Beyond T2 with three-electron density matrices: dialane (Al₂H₆), (8e, 8o)

The model geometry is D2h, with these bond lengths in Å: Al1–H1, Al1–H2, Al2–H1, Al2–H2 1.74; Al1–H3, Al1–H4, Al2–H5, Al2–H6 1.58. Angles: Al2–H1–Al1 97°, H3–Al1–H1 109°. Dihedrals: Al2–H1–Al1–H2 0°, H3–Al1–H1–Al2 about 108°. H is the Coulomb Hamiltonian of 8 electrons in the 8 natural orbitals of a ¹Ag CASSCF/cc-pVDZ solution, with 12 inner orbitals (3 ag, 2 b₂g, 1 b₃g, 3 b₁u, 1 b₂u, 2 b₃u) kept full. This finite model is defined by its integrals in double precision, and its lower bounds say nothing about the continuum.

Orbitals (D2h labels; main atomic weights; outer means beyond the valence shells):
1 (ag): σ(Al–H); H3/H4/H5/H6 1s 57%, Al 3s 35%
2 (b₁u): σ(Al–H); H3/H4/H5/H6 1s 51%, Al 3s 36%
3 (ag): σ(Al–H); H1/H2 1s 48%, Al 3p 33%
4 (b₂u): σ(Al–H); H1/H2 1s 67%, Al 3p 31%
5 (ag): σ*(Al–H); H1/H2 1s 49%, Al 3p 23%
6 (b₃g): partly outer Al p
7 (b₁u): σ*(Al–H); Al 3s 40%, Al 3p 24%, non-valence 29%
8 (b₂u): σ*(Al–H); Al 3p 53%, H1/H2 1s 29%, non-valence 18%

The determinant Φ with occupations |22220000⟩ lies at −487.3049 hartree. E is H's lowest singlet eigenvalue, in millihartree (mEh) from there, and −E will be called the correlation energy. How much of the gap that the two-electron conditions leave do the four three-electron conditions close, and which of them matter?

Energy bounds are rounded outwards (lower ones down, upper ones up). The gaps and percentages that follow come from the printed numbers.

⟨H⟩ is linear in the one- and two-electron density matrices (the moments), so its minimum under conditions that every state obeys is a lower bound, here certified in interval arithmetic. The minimizing moments are called the optimum. With annihilators a, occupations n = a†a and their total N, ⟨B†B⟩ ≥ 0 for any linear combination B of monomials aa (D), a†a† (Q) or a†a (G). For aaa (T1) or a†aa (T2), the three-electron terms cancel in ⟨B†B + BB†⟩ ≥ 0. The moments are spin-invariant, and obey the sum rules ⟨X(N − 8)⟩ = ⟨XS_z⟩ = 0 for X = 1 or a†a.

Full CI (468 ¹Ag functions) gives a state Ψ with the leading weights |22220000⟩ 0.971, |22110110⟩ 0.0064, |22111001⟩ 0.0062, |22202000⟩ 0.0038, |22200200⟩ 0.0026, |22022000⟩ 0.0022. Ψ proves E ≤ −42.5378 and is numerically exact, so a lower bound's gap to that is its own slack. With two-electron moments alone:
conditions | E ≥ | gap | gap over −E | seconds
DQG | −45.64 | 3.1022 | 7.3% | 0.3
DQG+T1 | −43.522 | 0.9842 | 2.3% | 0.8
DQG+T1+T2 | −42.5732 | 0.0354 | 0.083% | 4.1

T1 and T2 each ask only that a sum of two squares be positive. With three-electron moments as further unknowns, each square can be held positive alone: ⟨B†B⟩ ≥ 0 for B of type aaa (D3) and a†a†a† (Q3), which add up to T1, and a†aa (E3) and a†a†a (F3), which add up to T2. The sum rules, now also with X = a†a†aa, tie the 56 electron triples to the 28 pairs. The unknowns grow from 319 to 4,361, and the new conditions are matrices of these sizes, by spatial symmetry.
operators | ag | b₃g | b₁u | b₂u
D3, Q3, spin 1/2 | 43 | 41 | 42 | 42
D3, Q3, spin 3/2 | 11 | 17 | 14 | 14
E3, F3, spin 1/2 | 132 | 124 | 128 | 128
E3, F3, spin 3/2 | 54 | 58 | 56 | 56

Each line below adds some of them to DQG+T1+T2. An eigenvalue is the least value of a condition's mean square over B with coefficients of norm 1, and the last column has those below −10⁻⁵ of the conditions left out, at the optimum found. That optimum is uncertified. Its three-electron moments do not enter ⟨H⟩ and need not be unique, so one violated inequality can sometimes be mended at no cost, even where the whole condition cannot.
added | E ≥ | gap over −E | share of the DQG+T1+T2 gap closed | seconds | eigenvalues
D3 and Q3 | −42.5730 | 0.083% | 0.6% | 90 | E3 −0.00039, F3 −0.00040
E3 | −42.5473 | 0.022% | 73% | 107 | Q3 −0.00004, F3 −0.00006
F3 | −42.5544 | 0.039% | 53% | 105 | D3 −0.00035, E3 −0.00053
E3 and F3 | −42.5406 | 0.0066% | 92% | 97 | –
all four | −42.5404 | 0.0061% | 93% | 103 | –

With D3 and Q3, the optimum violates F3, for example on orbitals 3, 4 [σ(Al–H)] and 5, 8 [σ*(Al–H)]. Take B₁ = a†₃↑a†₈↑a₃↓, B₂ = a†₃↑a†₅↑a₄↓ and B₃ = a†₃↑a†₄↑a₅↓.
rounded mean of | Ψ | optimum
B₁†B₁ = (1−n₃↑)n₃↓(1−n₈↑) = n₃↓ − n₃↑n₃↓ − n₃↓n₈↑ + n₃↑n₃↓n₈↑ | 0.004588 | 0.004548
B₂†B₂ = (1−n₃↑)n₄↓(1−n₅↑) | 0.003444 | 0.003395
B₃†B₃ = (1−n₃↑)(1−n₄↑)n₅↓ | 0.000113 | 0.000120
B₁†B₂ = −(1−n₃↑)a†₃↓a†₅↑a₈↑a₄↓ | 0.000934 | 0.000899
B₁†B₃ = −(1−n₃↑)a†₃↓a†₄↑a₈↑a₅↓ | 0.000482 | 0.000480
B₂†B₃ = −(1−n₃↑)a†₄↑a†₄↓a₅↓a₅↑ | 0.000497 | 0.000616
For B = B₁ + 2B₂ − 11B₃, the last column gives ⟨B†B⟩ = 0.004548 + 4×0.003395 + 121×0.000120 + 4×0.000899 − 22×0.000480 − 44×0.000616 = −0.001420, against 0.003301 in Ψ. T2 lets this pass, because the optimum's ⟨BB†⟩ is about 114, which makes up for it. Imposing this 3×3 block alone gains next to nothing.

With E3, the optimum violates F3, for example on orbitals 1, 2, 3 [σ(Al–H)]. Take B₁ = a†₁↑a†₂↑a₁↓ and B₂ = a†₁↑a†₂↑a₃↓.
rounded mean of | Ψ | optimum
B₁†B₁ = (1−n₁↑)n₁↓(1−n₂↑) = n₁↓ − n₁↑n₁↓ − n₁↓n₂↑ + n₁↑n₁↓n₂↑ | 0.000005 | 0.000013
B₂†B₂ = (1−n₁↑)(1−n₂↑)n₃↓ | 0.000005 | −0.000003
B₁†B₂ = (1−n₁↑)(1−n₂↑)a†₁↓a₃↓ | 0.000000 | 0.000014
The last column's −0.000003 for B₂ is already impossible, and the cross term makes it worse. For B = B₁ − B₂, ⟨B†B⟩ = 0.000013 − 0.000003 − 2×0.000014 = −0.000018, against 0.000010 in Ψ. T2 lets this pass, because the optimum's ⟨BB†⟩ is about 0.012, which makes up for it. Imposing this 2×2 block alone gains next to nothing.

With F3, the optimum violates E3, for example on orbitals 5 [σ*(Al–H)], 6 [partly outer Al p] and 7, 8 [σ*(Al–H)]. Take B₁ = a†₇↓a₈↓a₇↑ and B₂ = a†₆↓a₇↑a₅↓.
rounded mean of | Ψ | optimum
B₁†B₁ = n₇↑(1−n₇↓)n₈↓ = n₇↑n₈↓ − n₇↑n₇↓n₈↓ | 0.00006 | −0.00001
B₂†B₂ = n₅↓(1−n₆↓)n₇↑ | 0.00006 | −0.00002
B₁†B₂ = −n₇↑a†₆↓a†₈↓a₇↓a₅↓ | 0.00001 | 0.00009
The last column's −0.00002 for B₂ is already impossible, and the cross term makes it worse. For B = B₁ − B₂, ⟨B†B⟩ = −0.00001 − 0.00002 − 2×0.00009 = −0.00021, against 0.00010 in Ψ. T2 lets this pass, because the optimum's ⟨BB†⟩ is about 0.0075, which makes up for it. Imposing this 2×2 block alone gains next to nothing.

The optima can be compared with Ψ. In this selection, n with no arrow counts both spins, and S is an orbital's spin.
rounded mean of | Ψ | all four | DQG+T1+T2 | DQG
n₁ | 2.000 | 2.000 | 2.000 | 1.998
n₂ | 1.999 | 1.999 | 1.999 | 1.997
n₃ | 1.976 | 1.976 | 1.976 | 1.974
n₄ | 1.967 | 1.967 | 1.967 | 1.968
n₅ | 0.019 | 0.019 | 0.019 | 0.019
n₆ | 0.014 | 0.014 | 0.014 | 0.016
n₇ | 0.014 | 0.014 | 0.014 | 0.015
n₈ | 0.012 | 0.012 | 0.012 | 0.013
a†₅↑a†₅↓a₄↓a₄↑ | −0.061 | −0.061 | −0.061 | −0.061
a†₆↑a†₆↓a₄↓a₄↑ | −0.051 | −0.051 | −0.051 | −0.059
a†₅↑a†₅↓a₃↓a₃↑ | −0.047 | −0.047 | −0.047 | −0.061
S₃·S₄ | −0.009 | −0.009 | −0.009 | −0.006
S₅·S₈ | −0.005 | −0.005 | −0.005 | −0.003

So −42.5404 ≤ E ≤ −42.5378. The three-electron conditions divide the gap by about 0.0354/0.0026 = 14, for 25 times the run time.